The first electron miniband of an InGaAs-based superlattice with eight layers in 24.4 nm

At zero in-plane momentum, an electron's envelope u(z) has H = −(d/dz) p (d/dz) + V, with p = (38.1/m) meV nm² for a relative mass m. These model layers repeat without end:

layer | material | d (nm) | V (meV) | m
1 | In0.52Al0.48As | 1.2 | 520 | 0.075
2 | In0.53Ga0.47As | 3.5 | 0 | 0.043
3 | In0.52Al0.48As | 1.2 | 520 | 0.075
4 | In0.53Ga0.47As | 3.5 | 0 | 0.043
5 | In0.52Al0.48As | 2 | 520 | 0.075
6 | In0.53Ga0.47As | 6 | 0 | 0.043
7 | In0.52Al0.48As | 2 | 520 | 0.075
8 | In0.53Ga0.47As | 5 | 0 | 0.043

Enclose miniband 1 for all Bloch vectors, in meV.

All bounds are rounded outwards (lower ones down, upper ones up). Widths, gaps and percentages come from the printed bounds.

A free (Neumann) cut lets u jump, so it can only lower the levels. A hard (Dirichlet) one forces u = 0, and can only raise them. Neither leaves any dependence on the Bloch vector. Cutting all eight interfaces leaves boxes with levels V + p(jπ/d)², from j = 0 if free and j = 1 if hard. Here p ≈ 508, 886, 508, 886, 508, 886, 508, 886 and pπ²/d² ≈ 3482, 714, 3482, 714, 1253, 243, 1253, 350. Rounded outwards, the free levels start 0, 0 and the hard ones 243, 350.

Cutting through the middles of layers 1, 3, 5 and 7 leaves four wells.

between layers | lowest free levels ≥ | lowest hard levels ≤
1 and 3 | 111.1 | 311.1
3 and 5 | 127.1 | 273.0
5 and 7 | 81.3, 339.6 | 118.9, 492.0
7 and 1 | 88.5 | 169.1

Sorted, these put miniband 1 in [81.3, 118.9] and miniband 2 above 88.5, which doesn't separate them.

Each level is certified by a count. A layer's solution with end values u and w gives ⟨H − E⟩ = a(u² + w²) − 2buw, where q = √(|E − V|/p), a = pq cot qd and b = pq/sin qd (hyperbolic if E < V). Adding these forms gives an exact Schur complement, a cyclic matrix in which neighbouring interfaces couple by −b (the last by +b if u is antiperiodic). So the levels below E number Σ ⌊qd/π⌋, over layers with E > V, plus that matrix's negative pivots (Wittrick–Williams).

By Floquet theory the bottom of miniband 1 is the first periodic level. At E = 90.8, with p and q unrounded in the later columns:

layer | E − V | q | qd | a | b
1 | −429.2 | 0.9192 | 1.103 | 582.53 | 348.29
2 | 90.8 | 0.3201 | 1.120 | 137.14 | 315.06
3 | −429.2 | 0.9192 | 1.103 | 582.53 | 348.29
4 | 90.8 | 0.3201 | 1.120 | 137.14 | 315.06
5 | −429.2 | 0.9192 | 1.838 | 491.19 | 152.42
6 | 90.8 | 0.3201 | 1.921 | −103.52 | 301.94
7 | −429.2 | 0.9192 | 1.838 | 491.19 | 152.42
8 | 90.8 | 0.3201 | 1.601 | −8.46 | 283.77

From the interface before layer 1, the diagonal is 574.07, 719.67, 719.67, 719.67, 628.33, 387.67, 387.67, 482.73 and the corner entry −283.77. These rounded entries have pivots 574, 508, 524, 488, 425, 333, 114, 0.76, of the same signs as the exact ones, so the count is 0 + 0 = 0 and the bottom is above 90.8.

The top of miniband 1 is the first antiperiodic level. At E = 93.1:

layer | E − V | q | qd | a | b
1 | −426.9 | 0.9167 | 1.100 | 581.73 | 348.64
2 | 93.1 | 0.3242 | 1.135 | 133.91 | 316.89
3 | −426.9 | 0.9167 | 1.100 | 581.73 | 348.64
4 | 93.1 | 0.3242 | 1.135 | 133.91 | 316.89
5 | −426.9 | 0.9167 | 1.833 | 490.12 | 152.80
6 | 93.1 | 0.3242 | 1.945 | −112.76 | 308.55
7 | −426.9 | 0.9167 | 1.833 | 490.12 | 152.80
8 | 93.1 | 0.3242 | 1.621 | −14.36 | 287.57

From the interface before layer 1, the diagonal is 567.37, 715.64, 715.64, 715.64, 624.03, 377.36, 377.36, 475.76 and the corner entry 287.57. These rounded entries have pivots 567, 501, 515, 480, 415, 321, 80.8, −1.3, of the same signs as the exact ones, so the count is 0 + 1 = 1 and the top is below 93.1.

Bisecting on the same count gives the levels for each choice of cut:

cut at | bottom ≥ | top ≤ | excess over the last row's width | time
every interface | 0 | 243 | 1.1×10⁴% | –
every barrier | 81.3 | 118.9 | 1556% | 0.3 s
middle of layer 1 only | 88.14 | 94.49 | 180% | 0.1 s on average
middle of layer 2 only | 90.20 | 93.43 | 42% | –
middle of layer 3 only | 90.79 | 93.08 | 0.88% | –
middle of layer 4 only | 90.66 | 93.60 | 30% | –
middle of layer 5 only | 86.1 | 98.8 | 459% | –
middle of layer 6 only | 89.8 | 107.4 | 675% | –
middle of layer 7 only | 87.7 | 104.6 | 644% | –
middle of layer 8 only | 90.37 | 96.27 | 160% | –
no cut | 90.81 | 93.08 | – | 0.1 s

The free cut in layer 5 loses about 4.7 at the bottom. Adding γu² just after it and subtracting γu² just before it changes nothing in the uncut crystal, but makes the bound 89.37 at γ = 130, 90.81 at γ = 250 and −74.24 at γ = 510 meV nm. These γ are chosen from the uncut crystal's edge state, as about half, once and twice its p(du/dz)/u ≈ 253 there.

With no cut, the bottom is also at most 90.82 and the top at least 93.07, so the width lies in [2.25, 2.27]. Miniband 2 starts in [109.71, 109.72], so the gap above lies in [16.63, 16.65].